The 5dδ level of NeN¹⁶⁺ at R = 2 bohr

An electron in ℝ³ has H = −½Δ − 10/r_A − 7/r_B in atomic units, with A and B fixed 2 apart. In ξ = (r_A+r_B)/2 and η = (r_B−r_A)/2, 5dδ has axial angular momentum m = 2, 2 nodes in ξ and no node in η. We enclose the 5dδ eigenvalue E.

Bounds are rounded outwards (lower ones down, upper ones up). Gaps and percentages come from the printed numbers, unless stated otherwise.

At R = 0 the level is the 5d state of charge 17, at −289/50. At large R, 5dδ becomes A's n = 5 parabolic state with n₁ = 2, n₂ = 0, at −2.

With E = −(1/2)p², 2r_Ar_B(H−E) splits into
X = −∂(ξ²−1)∂ + 4/(ξ²−1) + p²(ξ²−1) − 34ξ on ξ > 1 and Y = −∂(1−η²)∂ + 4/(1−η²) + p²(1−η²) − 6η on |η| < 1.
Let α be X's third eigenvalue, and β Y's lowest. Both grow with p, and they cancel at the p of 5dδ. So any p and λ with α ≥ λ ≥ −β prove E ≥ −(1/2)p², and the reverse inequalities prove the reverse.

For a lower bound take p = 2.84 and λ = −11.1, and put ν = 34/2p = 425/71 and x = 5.68(ξ−1). Expand in Laguerre functions, f = x e^(−x/2) Σ cₖLₖ⁽²⁾(x), whose squared norms go as the binomials C(k+2,2). X is the diagonal 11.36(k+3/2) − ν(ν−1) − 34, plus D†D with D = x d/dx + x/2 − 354/71, minus 11.36/(x+11.36). D†D is a sum of squares that link neighbouring k. The last term is −1 plus more squares, since f²x/(x+11.36) is the minimum of (f−d)² + xd²/11.36 over a second series d with coefficients dₖ. Dropping the squares that reach k ≥ 4 can only lower X + 11.1. It leaves a diagonal tail ≥ 8.73 and this form, exact in the proof and rounded here:
−36.71c₀² − 76.04c₁² − 83.91c₂² − 26.25c₃² + (3.986c₀ + 3c₁)² + 3(2.986c₁ + 4c₂)² + 6(1.986c₂ + 5c₃)² + (c₀ − d₀)² + 3(c₁ − d₁)² + 6(c₂ − d₂)² + 10(c₃ − d₃)² + 0.2641(d₀ − d₁)² + 1.056(d₁ − d₂)² + 2.641(d₂ − d₃)².
Gaussian elimination, here and below on the exact form, gives the pivots 1.26 (d₀), −20.6 (c₀), 4.27 (d₁), −32.6 (c₁), 9.45 (d₂), 28.1 (c₂), 11.8 (d₃), 4.57 (c₃). Each negative one counts an eigenvalue under λ, and with 2 negative pivots, α ≥ −11.1.

On series Σ (2l+1)uₗPₗ⁽²⁾(η) of associated Legendre functions, Y − 11.1 has the form Σ C(l+2,4)[(2l+1)(l²+l−17.1)uₗ² + 6(l+3)(uₗ−uₗ₊₁)² + 8.0656(l+3)(l+4)(uₗ−uₗ₊₂)²/(2l+3)]. Dropping the squares that reach l ≥ 6 leaves a tail ≥ 24.9 and this symmetric 4×4 band matrix:
l | diagonal | to l+1 | to l+2 | pivot
2 | 9.067 | −30 | −34.57 | 9.07
3 | 219.7 | −180 | −188.2 | 120
4 | 1236 | −630 | – | 385
5 | 5785 | – | – | 2403
With no negative pivot, β ≥ 11.1 and E ≥ −(1/2)(2.84)² ≥ −4.033.

For an upper bound keep every square, but set the coefficients with k ≥ 4 or l ≥ 6 to zero, which can only raise α and β. At p = 2.81, λ = −11.5 and ν = 1700/281, X + 11.5 gives
−37.19c₀² − 77.85c₁² − 88.26c₂² − 34.71c₃² + (4.050c₀ + 3c₁)² + 3(3.050c₁ + 4c₂)² + 6(2.050c₂ + 5c₃)² + 10(1.050c₃)² + (c₀ − d₀)² + 3(c₁ − d₁)² + 6(c₂ − d₂)² + 10(c₃ − d₃)² + 0.2669(d₀ − d₁)² + 1.068(d₁ − d₂)² + 2.669(d₂ − d₃)² + 5.338d₃²,
with pivots 1.27 (d₀), −20.6 (c₀), 4.28 (d₁), −33.1 (c₁), 9.49 (d₂), 26.5 (c₂), 17.1 (d₃), −8.14 (c₃), so α < −11.5. Y − 11.5 gives Σ C(l+2,4)[(2l+1)(l²+l−17.5)uₗ² + 6(l+3)(uₗ−uₗ₊₁)² + 7.8961(l+3)(l+4)(uₗ−uₗ₊₂)²/(2l+3)], which is about −45 at (u₂, u₃, u₄, u₅) = (20, 4, 1, 0). So β < 11.5 and E < −3.948.

Keeping N Laguerre and L Legendre terms, and tuning p, gives these bounds on E. The spreads are the distances between the two bounds on α, and on β, at the true p.
N | L | α spread | β spread | lower | upper | gap/(−E) | time
0 | 0 | – | – | −6.81 | none | – | 7 ms
4 | 2 | 0.2 | 8 | −4.81 | −3.93 | 22% | 9 ms
4 | 4 | 0.2 | 0.3 | −4.015 | −3.971 | 1.1% | 9 ms
5 | 6 | 2×10⁻⁶ | 0.0009 | −3.983841 | −3.983763 | 0.0020% | 9 ms
5 | 8 | 2×10⁻⁶ | 1×10⁻⁶ | −3.98376518 | −3.98376487 | 7.8×10⁻⁶% | 8 ms
The first row, with no squares, solves 14p + 17/p − 289/p² = 35. With long cuts but one whole group of squares omitted, the bound is −5.10 without D†D (28% too low), −4.68 without p²(1−η²) (17% too low), −4.42 without 6(1−η) (11% too low) and −4.012 without the differences of the dₖ (0.71% too low).

Uncertified, the eigenfunctions of X and Y for 5dδ have ⟨ξ⟩ = 2.191, ⟨ξ²⟩ = 5.887, ⟨η⟩ = 0.370 and ⟨η²⟩ = 0.253. So ⟨1/r_A⟩ = (2.191 + 0.370)/(5.887 − 0.253) = 0.455, ⟨1/r_B⟩ = (2.191 − 0.370)/(5.887 − 0.253) = 0.323. Their unrounded values give ⟨−½Δ⟩ = 2.82 and, by the virial theorem, dE/dR = 0.58.

Changing B's charge at R = 2, cuts that reach a gap of 0.01% before rounding give:
Z_B | p | N | L | E
0 | 2.0 | 4 | 7 | [−2.0001, −1.9999]
1.75 | 2.2 | 5 | 7 | [−2.4526, −2.4525]
3.5 | 2.4 | 5 | 6 | [−2.9321, −2.9318]
5.25 | 2.6 | 5 | 6 | [−3.4403, −3.4401]
7 | 2.8 | 5 | 6 | [−3.9839, −3.9837]
8.75 | 3.0 | 5 | 6 | [−4.5806, −4.5804]